Extended Bose–Hubbard model on the triangular tube at fixed chemical potential: moment bootstrap

Each site of the infinite triangular tube (three legs, joined by a triangle of rungs at every step) holds any number of bosons, n = b†b. A site has 2 leg bonds and 2 rung bonds.
H = −Σ_leg (b_i†b_j + h.c.) − 2 Σ_rung (b_i†b_j + h.c.) + 2 Σ_leg n_i n_j + 4 Σ_rung n_i n_j + 15 Σ n_i(n_i − 1) − 30 Σ n_i.
Bound e, the lowest energy per site over all particle numbers.

Bounds and proved ranges are rounded outwards (lower ends down, upper ends up). Gaps come from the rounded bounds.

For a first lower bound, dropping (b_i − b_j)†(b_i − b_j) ≥ 0 and n_i n_j ≥ 0 from every bond leaves 15n(n − 1) − 36n on each site. For n = 0, 1, 2, … this convex function starts 0, −36, −42, −18, 36, so e ≥ −42.

Trial states give the upper bounds −24.305 from a mean-field product with ⟨n⟩ = 1.08 and |⟨b⟩| = 0.61; −24.806 from a product of clusters of 3 sites; −24.709, −24.922, −24.958 and −24.966 from matrix-product states of bond dimension 2, 4, 8 and 12.

The bootstrap works with the moments of a large periodic lattice's ground state, which stays a ground state when averaged over the space group, complex conjugation and the global phase. Let 1 be a neighbour of site 0 across a leg bond and 2 be a neighbour across a rung bond, and average over the choices. Then
e = −30⟨n⟩ + 15⟨b†²b²⟩ − 2⟨b₀†b₁⟩ − 4⟨b₀†b₂⟩ + 2⟨n₀n₁⟩ + 4⟨n₀n₂⟩.
Minimizing this under constraints that the ground state obeys gives a lower bound. For any operators O, the matrix ⟨O†O′⟩ is positive (positivity), and ⟨[H, O]⟩ = 0 (stationarity). As no O can lower the energy, the matrix G(O, O′) = ½⟨O†[H, O′] + O′†[H, O]⟩ is positive too (stability). For example,
G(b, b) = 30⟨n⟩ − 30⟨b†²b²⟩ + 2⟨b₀†b₁⟩ + 4⟨b₀†b₂⟩ − 4⟨n₀n₁⟩ − 8⟨n₀n₂⟩
G(b†, b†) = −30 + 42⟨n⟩ + 30⟨b†²b²⟩ − 2⟨b₀†b₁⟩ − 4⟨b₀†b₂⟩ + 4⟨n₀n₁⟩ + 8⟨n₀n₂⟩
G(n, n) = 2⟨b₀†b₁⟩ + 4⟨b₀†b₂⟩
G(b², b²) = 30⟨b†²b²⟩ − 60⟨b†³b³⟩ + 4⟨b₀†²b₀b₁⟩ + 8⟨b₀†²b₀b₂⟩ − 8⟨b₀†²b₁†b₀²b₁⟩ − 16⟨b₀†²b₂†b₀²b₂⟩
G(b†b², b†b²) = −60⟨b†³b³⟩ − 30⟨b†⁴b⁴⟩ + 4⟨b₀†²b₀b₁⟩ + 8⟨b₀†²b₀b₂⟩ − 4⟨b₀†²b₁†b₀²b₁⟩ − 8⟨b₀†²b₂†b₀²b₂⟩ + 2⟨b₀†³b₀²b₁⟩ + 4⟨b₀†³b₀²b₂⟩ − 4⟨b₀†³b₁†b₀³b₁⟩ − 8⟨b₀†³b₂†b₀³b₂⟩
G(b†², b†²) = −60 + 288⟨n⟩ + 330⟨b†²b²⟩ + 60⟨b†³b³⟩ − 8⟨b₀†b₁⟩ − 16⟨b₀†b₂⟩ + 32⟨n₀n₁⟩ + 64⟨n₀n₂⟩ − 4⟨b₀†²b₀b₁⟩ − 8⟨b₀†²b₀b₂⟩ + 8⟨b₀†²b₁†b₀²b₁⟩ + 16⟨b₀†²b₂†b₀²b₂⟩
G(b, b†b²) = −30⟨b†³b³⟩ + 2⟨b₀†²b₀b₁⟩ + 4⟨b₀†²b₀b₂⟩ − 4⟨b₀†²b₁†b₀²b₁⟩ − 8⟨b₀†²b₂†b₀²b₂⟩

The first rung is positivity for the operators 1, b₀², b₀³, and b, b† and n on site 0 and its 4 neighbours. Later rungs add stationarity and stability, which grow with the moments in use, and these groups of operators with their adjoints (not counting any that the first rung has):
hops (8 operators): b_i†b_j, n_j on bonds at site 0
far (48 operators): b within five steps
two-step (24 operators): b_i†b_k for two-step paths that contain site 0, other than the hops
cubics (42 operators): b_i, n_i b_i, n_i b_j, b_i†b_j² on the hops' bonds
pairs (17 operators): b_i², b_i b_j there
quartics (25 operators): b_i†²b_i², b_i†²b_i b_j, n_i n_j there
integers: ⟨O†(n₀ − m)(n₀ − m − 1)O′⟩ is positive, for m = 0…3 and O of degree 2 or less
Each dual certificate is checked in interval arithmetic. Its residual is controlled by a priori bounds ⟨b†ᵏbᵏ⟩ ≤ 2.2, 2.7, 2.1, 0.78, … for k = 1, 2, …, which follow from G(bᵏ, bᵏ) ≥ 0.

Each row keeps the earlier constraints. Where there was a choice, the first column shows the gap that each candidate would leave, and the best was taken. Gaps to −24.966 are relative to the size of the best trial state's hopping energy, which is 2.76.
gap if added | added | moments | largest matrix | e ≥ | gap | seconds (other candidates excluded)
– | first rung | 11 | 6 | −30.965 | 217% | 0.03
– | stationarity and stability | 27 | 6 | −30.965 | 217% | 0.02
hops 42%, far 217%, two-step 91%, cubics 60%, pairs 217%, quartics 182%, integers 178% | hops | 107 | 14 | −26.112 | 42% | 0.04
far 42%, two-step 30%, cubics 33%, pairs 37%, quartics 20%, integers 41% | quartics | 239 | 39 | −25.519 | 20% | 0.2
far 20%, two-step 15%, cubics 18%, pairs 20%, integers 19% | two-step | 303 | 63 | −25.374 | 15% | 0.4
far 15%, cubics 13%, pairs 15%, integers 14% | cubics | 655 | 63 | −25.334 | 13% | 2
far 11%, pairs 13%, integers 13% | far | 1413 | 63 | −25.276 | 11% | 6
pairs 11%, integers 10% | integers | 1427 | 63 | −25.254 | 10% | 10
– | pairs | 1427 | 63 | −25.251 | 10% | 10
The last rung has 107 stationarity equations. Its gap is 34% without stability, 17% without hops, 15% without quartics, 14% without cubics, 13% without two-step, 12% without far, 11% without integers and still 10% without pairs or without stationarity.

Some optimal moments of the first and last rungs follow. They are uncertified, and quantities at an optimum use their unrounded values. Extremizing a moment on the last rung, with the energy held below the best trial state's, proves a range for it. A dash marks a first-rung moment that isn't in e, or a range that wasn't calculated.
moment | first rung | last rung | proved range
⟨n⟩ | 1.21 | 1.09 | 0.99 to 1.21
⟨b†²b²⟩ | 0.26 | 0.26 | 0.07 to 0.48
⟨b₀†b₁⟩ | 1.21 | 0.47 | 0.14 to 0.70
⟨b₀†b₂⟩ | 1.214 | 0.601 | –
⟨n₀n₁⟩ | 1.474 | 1.155 | –
⟨b†³b³⟩ | – | 0.005 | –
At the last optimum, G(b, b†b²)² ≤ G(b, b) G(b†b², b†b²) reads 0.477² ≤ 14.5 × 1.71. The bounds leave open whether the density is exactly 1. In all, −25.251 ≤ e ≤ −24.966. Fitted to the last rung's moments, the operator A ≈ b₀ + 2.95n₀b₀ − 0.22 Σ_leg b_j − 0.64 Σ_rung b_j + 0.052n₀ Σ_leg b_j + 0.11n₀ Σ_rung b_j + 0.033 Σ_leg n_j b_j − 1.19 Σ_rung n_j b_j has ⟨A†A⟩ = 0.033 before rounding, against 1.1 for its first term alone, so its square is a nearly tight constraint.

With stationarity, stability, hops, quartics and two-step added, at other chemical potentials:
coefficient of Σ n | e ≥ | trial state's e | ⟨n⟩
−15 | −10.87 | −10.23 | 0.66 to 0.99
−45/2 | −17.77 | −17.43 | 0.86 to 1.06
−75/2 | −34.30 | −33.76 | 1.12 to 1.46
−45 | −44.85 | −44.15 | 1.31 to 1.67